Temple and Schur bounds for Cr₂V₂ as a cubane

Sites 1, 4 are Cr³⁺ (s = 3/2); sites 2, 3 are V⁴⁺ (s = 1/2). H = Σ J Sᵢ·Sⱼ over 6 bonds (model values, cm⁻¹):
J = 140 on 2–3
J = 30 on 1–2, 2–4
J = 20 on 1–3, 3–4
J = 7 on 1–4
Bound E(S), the lowest energy of total spin S, and find the ground state's spin.

Bounds are rounded outwards (lower ones down, upper ones up), and the terms of Schur's sum are rounded up. Errors and differences come from the printed numbers.

With S(…) summing spins, H is H₀ = 7 S₁·S₄ + 140 S₂·S₃ + 20 S(1,4)·S(2,3) plus V = 10 S₁·S₂ + 10 S₂·S₄. If S(1,4) and S(2,3) have spins a and b, H₀ has Kambe's levels ε = −6.5 a(a+1) + 60 b(b+1) + 10 S(S+1) − 131.25. Piece by piece,
  10 S₂·S(1,4) ≥ −10×(1/2)×(3 + 1) = −20
So V ≥ −20.

By Weyl, a sector's nth level is at least its nth ε − 20; ρ is this bound for n = 2. Its first Kambe state has ⟨H⟩ = η ≥ E, where each bond of V adds J × projection factors × the dot product of the groups it joins. V's squared elements w to other states follow from 6j symbols, and only nonzero ones are listed. Temple gives E ≥ η − Σw/(ρ − η) if η < ρ. The Schur complement gives E ≥ L if L < ρ and Σ w/(ε − 20 − L) ≤ η − L.

S = 1, 4 multiplets: (a, b) = (1, 0) at ε = −124.25, (2, 1) at −30.25, (1, 1) at −4.25, (0, 1) at 8.75.
  η = −124.25 + 0 + 0 = −124.25, and ρ = −50.25.
  To (1, 1) at −4.25: w = (10 + 10)²×1/8 = 50
  Temple: E ≥ −124.25 − 50/74 ≥ −124.926.
  Schur: L = −124.748 works, as 50/100.498 ≤ 0.4976 ≤ 0.498.

S = 0, 2 multiplets: (a, b) = (0, 0) at ε = −131.25, (1, 1) at −24.25.
  η = −131.25 + 0 + 0 = −131.25, and ρ = −44.25.
  Every w vanishes, so E = η.

S = 2, 4 multiplets: (a, b) = (2, 0) at ε = −110.25, (3, 1) at −29.25, (2, 1) at 9.75, (1, 1) at 35.75.
  η = −110.25 + 0 + 0 = −110.25, and ρ = −49.25.
  To (2, 1) at 9.75: w = (10 + 10)²×3/8 = 150
  Temple: E ≥ −110.25 − 150/61 ≥ −112.710.
  Schur: L = −111.729 works, as 150/101.479 ≤ 1.4782 ≤ 1.479.

Diagonalization certifies −124.68316 ≤ E(1) ≤ −124.68315. Errors from that upper end, relative to η − E ≈ −124.25 + 124.68315 = 0.43315, with Schur and Ritz keeping the lowest Kambe states exactly:
  Weyl: ≥ −144.25 (4517%)
  Temple: ≥ −124.926 (56%)
  1 to 2 states: ≥ −124.748 (15%), ≤ −124.25 (100%)
  3 states: ≥ −124.68316 (<0.01%), ≤ −124.68315 (<0.01%)
Second-order perturbation theory, −124.25 − 50/120 ≈ −124.667, is too high by 3.7% of η − E.

For other spins Weyl gives E(3) ≥ −109.25 from (3, 0), E(4) ≥ 90.75 from (3, 1). So S = 0 is lowest, by between −124.68316 + 131.25 = 6.56684 and −124.68315 + 131.25 = 6.56685 cm⁻¹.